Saturation field of competing exchange on a six-coordinated trigonal net, J = (−1, 1, 1)

Spins 1/2 sit on an infinite six-coordinated trigonal net. Its 3D cell has six sites (A1 to A6), and A2(0,−1,0) is A2 shifted by (0,−1,0) cells. Each cell's 18 bonds form three symmetry classes:
class 1, J₁ = −1: A1–A2, A1–A2(0,−1,0), A3–A4, A3–A4(−1,0,0), A5–A6, A5–A6(0,0,−1) (making chains)
class 2, J₂ = 1: A1–A4(−1,−1,1), A1–A5, A2–A3, A2–A6(−1,0,0), A3–A6(0,1,−1), A4–A5 (making chains)
class 3, J₃ = 1: A1–A6(0,−1,0), A1–A6(−1,0,−1), A2–A4(0,0,1), A2–A4(−1,−1,0), A3–A5(0,0,−1), A3–A5(−1,1,0) (making chains)
H = Σ J Sᵢ·Sⱼ − h Σ Sᶻᵢ counts each bond once, with ħ = 1. Bound h*, the least h at which the fully polarized state is a ground state.

Bounds are rounded outwards (lower ones down, upper ones up). Gaps and percentages come from the printed bounds.

Let p₁, p₂, p₃ average the singlet projector Π = 1/4 − S·S by class, and n average ν = 1/2 − Sᶻ. A cell's energy exceeds the polarized state's by 6p₁ − 6p₂ − 6p₃ + 6hn. Since 0 ≤ Πᵢⱼ ≤ νᵢ + νⱼ, and the antiferromagnetic couplings sum to 4 at A1, h* ≤ 4.

Give a magnon, or one flipped spin, the amplitudes u = 6, 5, 0, −3, −3, −5 on A1, A2, A3, A4, A5, A6 in every cell. A bond's Π is then (Δu)²/2, and by class Σ(Δu)² is 2 × 1² + 2 × 2² + 2 × 3² = 28, 2 × 5² + 2 × 9² + 10² = 312 and 2 × 3² + 2 × 8² + 2 × 11² = 388. So h* ≥ (−28 + 312 + 388)/(2 × 104) = 42/13 > 3.230.

Each of these optimized states lies below the polarized one for h under its entry, by interval arithmetic.
state | h* ≥
one magnon, with Bloch phases (0°, 0°, 0°) per cell | 3.232
six unentangled spins, repeated by (1,0,0) (0,1,0) (0,0,1), with n = 0.07 | 3.020
one 12-site cluster, repeated by (1,1,0) (1,0,−1) (0,1,−1), with n = 0.08 | 3.022
one 12-site cluster joined by three 4-site gates, repeated by (1,1,0) (1,0,−1) (0,1,−1), with n = 0.09 | 3.025
A search for compact bound states of two, three or four magnons found none that beats one magnon.

Spread the coefficients of 6p₁ − 6p₂ − 6p₃ + 6hn over a cluster to make an operator W, perhaps with added terms whose weights cancel over equivalent places. If W ≥ 0, then summing its symmetry copies shows that no state lies below the polarized one, so h* ≤ h. Here are six of 50 clusters tried with tuned weights, each the best trade-off of bound and simplicity in its size range, except V, picked as a weaker contrast:
I, a pentagon with one of its 20 neighbours: A1, A2, A4(0,0,1), A3(0,0,1), A5, A6
II, a pentagon with three of its 20 neighbours: A1, A2, A1(0,1,0), A6, A5, A3(0,0,1), A4(0,0,1), A4(−1,0,1)
III, a pentagon with five of its 20 neighbours: A1, A2, A1(0,1,0), A6, A5, A3(0,0,1), A4(0,0,1), A4(−1,0,1), A3(0,−1,1), A4(−1,−1,1)
IV, a pentagon with six of its 20 neighbours and one further site: A1, A5, A4, A2(0,0,−1), A6(−1,0,−1), A2, A3, A6(0,0,−1), A1(0,1,−1), A5(−1,0,0), A4(−1,0,0), A1(0,0,−1)
V, a pentagon with seven of its 20 neighbours: A1, A2, A3, A4, A5, A1(0,1,0), A6, A2(0,0,−1), A6(−1,0,−1), A6(0,0,−1), A5(0,0,−1), A4(−1,0,0)
VI, a pentagon with six of its 20 neighbours and two further sites: A1, A5, A4, A2(0,0,−1), A6(−1,0,−1), A2, A3, A6(0,0,−1), A1(0,1,−1), A5(−1,0,0), A4(−1,0,0), A1(0,0,−1), A5(0,0,−1)
The table has the best h at which a search by Newton's method certified each, to 0.001, with the number of free weights in brackets.
cluster | sites | equal weights | tuned weights | added pair terms | added three-site terms | gap relative to 3.232 | seconds
I | 6 | 6.243 | 3.510 (8) | 3.453 (20) | 3.444 (34) | 6.6% | 1
II | 8 | 4.556 | 3.477 (14) | 3.430 (48) | not run | 6.1% | 2
III | 10 | 4.517 | 3.417 (19) | 3.380 (63) | not run | 4.6% | 7
IV | 12 | 4.802 | 3.365 (24) | not run | not run | 4.1% | 6
V | 12 | 5.285 | 3.555 (23) | not run | not run | 10% | 4
VI | 13 | 4.031 | 3.298 (28) | not run | not run | 2.0% | 11

At h = 3.52, number the sites of I from 1 to 6 and share out these weights evenly:
Π, class 1, total 6: 2.96 over 1–2; 3.04 over 3–4; 0 over 5–6
Π, class 2, total −6: −6 over 1–5
Π, class 3, total −6: −3.86 over 2–3; −2.14 over 4–5
ν, total 21.12: 5.43 over 1; 3.29 over 2; 3.48 over 3; 1.25 over 4; 7.65 over 5; 0.02 over 6
With 1 to 6 flipped spins, W's lowest levels are 0.015, 0.012, 0.032, 1.5, 7.8, 21. Interval Cholesky factorization proves W ≥ 0.011 outside the polarized state, where it vanishes, so h* ≤ 3.52. The table's 3.510 comes from a separate certificate at that h, with the weights tuned to seven decimals.

The best upper bound is the table's entry for VI with tuned weights, whose certificate isn't printed. So 3.232 ≤ h* ≤ 3.298. Cluster VI closes 91% of the distance from 4 to 3.232. No state tried beats the single magnon's 3.232, but the bounds leave room for one.